Building a superpotential for the tanh-regularized Coulomb potential, one function at a time

In the continuum in three dimensions, H = −½∇² + V(r) in atomic units, with V(r) = −tanh(0.1r)/r. Bound the lowest level E with ℓ = 0 and with ℓ = 1 by factorizing H. Errors are relative to the binding energy.

Bounds are rounded outwards (lower ones down, upper ones up). Errors come from the printed numbers, unless stated otherwise.

For ℓ = 0 and any φ(r), let A = d/dr − 1/r + φ. On reduced radial functions H = ½A†A + L, where L = V + ½(φ′ + 2φ/r − φ²), so E ≥ inf L (Barta), as A†A ≥ 0. If the solution of Au = 0 has a finite norm and energy, it gives the upper bound ⟨L⟩. Maximizing inf L is a convex problem. Of 27 candidate terms, each step adds the one that does best and can be rounded and proved in interval arithmetic, with near ties going to the shorter formula. A few of the others, picked by rank, are compared with it, using unrounded and uncertified optima. The tables give each step's bounds, L at a few radii, and the time to round and prove the lower bound. Errors are measured from the middle of the node count's interval.

1. Alone, r/(400 + r²) leaves an error of 1.2%. Using r e^(−0.0025r²) instead would make it 1.6 times as large, and using r/√(100 + r²) instead would make it 2.3 times as large. With φ = 8.7r/(400 + r²), L = −tanh(0.1r)/r + 13.05/(400 + r²) − 46.545r²/(400 + r²)² ≥ −0.06876, tightest at r ≈ 8.8. Here u = r (400 + r²)^(−4.35).
2. Adding r/√(400 + r²) removes 86% of the error. That gain would be 67% as large with r e^(−0.01r²), under 1% with 1/√r and under 1% with a constant. With φ = 4.2r/(400 + r²) + 0.2161r/√(400 + r²), L = −tanh(0.1r)/r + 0.32415/√(400 + r²) + 6.3/(400 + r²) − 0.023349605r²/(400 + r²) − 1.01567r²/(400 + r²)^(3/2) − 13.02r²/(400 + r²)² ≥ −0.06805, tightest at r ≈ 0 and 11. Here u = r (400 + r²)^(−2.1) exp(−0.2161√(400 + r²)).
3. Adding r e^(−0.01r²) removes 95% of the error. That gain would be 91% as large with r/√(100 + r²), 47% with e^(−0.05r) and 29% with 1/r. With φ = 2.12r/(400 + r²) + 0.30254r/√(400 + r²) + 0.000944r e^(−0.01r²), φ′ = −2.12(20 + r)(r − 20)/(400 + r²)² + 121.016/(400 + r²)^(3/2) + 0.00001888(50 − r²)e^(−0.01r²) and L ≥ −0.0679442, tightest at r ≈ 9.3.
4. Adding r e^(−0.04r²) removes 77% of the error. That gain would be 98% as large with r/(100 + r²). With φ = 2.21r/(400 + r²) + 0.2991r/√(400 + r²) + 0.000873r e^(−0.01r²) + 0.000022r e^(−0.04r²), φ′ = −2.21(20 + r)(r − 20)/(400 + r²)² + 119.64/(400 + r²)^(3/2) + 0.00001746(50 − r²)e^(−0.01r²) + 0.00000088(25 − 2r²)e^(−0.04r²) and L ≥ −0.0679399, tightest at r ≈ 4.0, 10 and 17.

A validated node count gives −0.0679385837 < E < −0.0679385836.
step | lower | error | upper | error | L(1) | L(4.6) | L(8.1) | L(12) | L(20) | time
1 | −0.06876 | 1.2% | −0.06783 | 0.16% | −0.06741 | −0.06806 | −0.06872 | −0.06813 | −0.06098 | 20 ms
2 | −0.06805 | 0.16% | −0.0679365 | 0.0031% | −0.06804 | −0.06796 | −0.06798 | −0.06804 | −0.06663 | 60 ms
3 | −0.0679442 | 0.0083% | −0.0679385814 | 3.3×10⁻⁶% | −0.0679426 | −0.0679353 | −0.0679429 | −0.0679375 | −0.0679418 | 0.1 s
4 | −0.0679399 | 0.0019% | −0.0679385790 | 6.8×10⁻⁶% | −0.0679379 | −0.0679397 | −0.0679392 | −0.0679391 | −0.0679223 | 0.2 s

Refitting without one term multiplies the final unrounded error by 450 (r/(400 + r²)), 180 (r/√(400 + r²)), 39 (r e^(−0.01r²)) and 4.4 (r e^(−0.04r²)).

For ℓ = 1, L = V + ½(φ′ + 4φ/r − φ²).

1. Alone, r/(400 + r²) leaves an error of 2.5%. Using r/√(100 + r²) instead would make it 1.4 times as large, and using r e^(−0.05r) instead would make it 1.4 times as large. With φ = 8.2r/(400 + r²), L = −tanh(0.1r)/r + 20.5/(400 + r²) − 41.82r²/(400 + r²)² ≥ −0.0522, tightest at r ≈ 12. Here u = r² (400 + r²)^(−4.1).
2. Adding r e^(−0.02r) removes 97% of the error. That gain would be 92% as large with r/√(2500 + r²). With φ = 3.95r/(400 + r²) + 0.010553r e^(−0.02r), L = 0.0263825e^(−0.02r) − 0.00010553r e^(−0.02r) − 0.0000556829045r²e^(−0.04r) − tanh(0.1r)/r + 9.875/(400 + r²) − 0.04168435r²e^(−0.02r)/(400 + r²) − 11.75125r²/(400 + r²)² ≥ −0.050942, tightest at r ≈ 8.4 and 17. Here u = r² (400 + r²)^(−1.975) exp(26.3825e^(−0.02r) + 0.52765r e^(−0.02r)).
3. Adding r e^(−0.5r) removes 12% of the error. That gain would be 89% as large with r e^(−0.0025r²). With φ = 3.96r/(400 + r²) + 0.010525r e^(−0.02r) − 0.0007r e^(−0.5r), φ′ = −3.96(20 + r)(r − 20)/(400 + r²)² + 0.0002105(50 − r)e^(−0.02r) + 0.00035(r − 2)e^(−0.5r) and L ≥ −0.050938, tightest at r ≈ 8.3 and 17.

A validated node count gives −0.050907550 < E < −0.050907549.
step | lower | error | upper | error | L(4) | L(8) | L(12) | L(17) | L(30) | time
1 | −0.0522 | 2.5% | −0.05062 | 0.56% | −0.0496 | −0.0513 | −0.0521 | −0.0507 | −0.0397 | 20 ms
2 | −0.050942 | 0.068% | −0.05090727 | 0.00055% | −0.050610 | −0.050940 | −0.050921 | −0.050942 | −0.050021 | 60 ms
3 | −0.050938 | 0.060% | −0.05090725 | 0.00059% | −0.050727 | −0.050937 | −0.050919 | −0.050937 | −0.049980 | 0.1 s

At step 2 the dual optimum (uncertified), the lowest-energy distribution that these terms can't rule out, puts probabilities 0.51 and 0.49 at r ≈ 8.3 and 17. Its ⟨r⟩ ≈ 12.6 and ⟨V⟩ ≈ −0.0688 compare with the true 12.6 and −0.0687.

These factorizations alone put the excitation energy between 0.017000 and 0.017033.